Is there a gap in a qutrit chain with the moves 02 ↔ 11 ↔ 20 and 12 ↔ 21?

Each site of an infinite chain has the states |0⟩, |1⟩, |2⟩, and H = Σhᵢ, where hᵢ acts on 2 consecutive sites as P₁ + P₂ + P₃, with orthogonal projectors on
P₁: 3|02⟩ − |11⟩ + |20⟩
P₂: 2|12⟩ − 3|21⟩
P₃: the span of |01⟩, |22⟩
Bound Δ, the infimum of the positive spectrum over all finite defects and domain walls between zero-energy states.

All bounds are rounded outwards (lower ones down, upper ones up). The percentage width comes from the printed bounds, as does the percentage after “at least”, which is rounded down.

The moves conserve the count N(1) + 2N(2). Up to period 3, the repeating pattern on which no term acts is 0.

Upper bounds. H maps a finite defect in such patterns only to other shapes and positions of it, and any positive level among these is at least Δ (z is the Bloch phase per step, tried at ±1). A search of hundreds of defects for low levels gave these examples:
- …000 1 000… cannot move. On it H = 1.
- …000 2 000… and …000 11 000… form a closed class, which travels in steps of 1. On it 11H = [[10+3z+3z⁻¹,−3−z⁻¹], [−3−z,12]]. At z = −1 the lowest level is (8 − 2√5)/11 ≤ 0.3208.

On 3 sites, h₁+h₂ splits the strings on which it acts into connected classes:
001 (and 2 more with this spectrum): 1
002 011 020 110 200: [[9,−3,3,0,0], [−3,12,−1,0,0], [3,−1,10,−3,3], [0,0,−3,1,−1], [0,0,3,−1,1]]/11, characteristic polynomial x²(x − 1)(121x² − 242x + 101), eigenvalues 0 (×2), (11 − 2√5)/11, 1, (11 + 2√5)/11
012 021 102 111 120 201 210: [[187,−66,0,0,0,0,0], [−66,216,0,−39,0,39,0], [0,0,117,−39,39,0,0], [0,−39,−39,26,−13,−13,0], [0,0,39,−13,57,0,−66], [0,39,0,−13,0,156,0], [0,0,0,0,−66,0,99]]/143, eigenvalues 0, 0.0299, 0.803, 0.854, 1.15, …
022 112 121 202 211 220: [[260,−39,0,39,0,0], [−39,57,−66,−13,0,0], [0,−66,143,0,−66,0], [39,−13,0,130,−39,39], [0,0,−66,−39,112,−13], [0,0,0,39,−13,156]]/143, eigenvalues 0.0189, 0.488, 0.749, 1.25, …
122 212 221: [[17,−6,0], [−6,13,−6], [0,−6,22]]/13, eigenvalues 7/13, 19/13, 2
222: 2

Lower bounds. Let εₘ be the least nonzero level of m consecutive terms with open ends. Terms more than 1 apart commute, so their products are ≥ 0, and ‖h‖ ≤ 1. Squaring the block and adding its translates, as Knabe did, then gives Δ ≥ (mεₘ − 1)/(m − 1), which no length below makes positive. More flexibly, a semidefinite program makes Σᵢⱼhᵢhⱼ/(m − |i − j|) − γΣhᵢ/m + Y⊗1 − 1⊗Y ≥ 0 on the block, where Y acts on the excited states of m − 1 terms, within each class of strings that they connect. Over all translates Y cancels and only distant products are missing, so H² ≥ γH and Δ ≥ γ.
m | largest matrix | εₘ ≥ | in the class of | unknowns in Y | γ | seconds
2 | 7 | 0.0188 | 022 | 4 | fails (≈ −0.67) | 0.02
3 | 19 | 0.0181 | 0022 | 58 | 0.101 | 0.1
4 | 51 | 0.0180 | 00022 | 533 | 0.194 | 0.3
5 | 141 | 0.0180 | 000022 | 4442 | 0.263 | 23

What mattered at m = 4. Each version of that inequality is limited by a worst block state (uncertified), whose products at distance 0, 1, … add up to about the best γ, in units of its energy. With Y = 0 it has 48, 51, 1, ≈0% of its energy on successive terms, whereas Y forces equal shares.
version | % of its energy in the leading parts of h | products by distance | γ
Y = 0 | P₁: 53, P₃: 41, P₂: 6 | 1.000, −1.323, 0.025, 0.0004 | none
no products beyond distance 1 | P₂: 57, P₁: 22, P₃: 21 | 1.000, −1.026 | none
full | P₂: 60, P₁: 25, P₃: 15 | 1.000, −0.942, 0.108, 0.029 | 0.194

So 0.263 ≤ Δ ≤ 0.3208, a width of 18% of the upper bound. The level ε₅ ≤ 0.0181, with 47, 51, 2, <1, ≈0% of its energy on successive terms, lies at least 93% below Δ: the ends put it inside the bulk gap.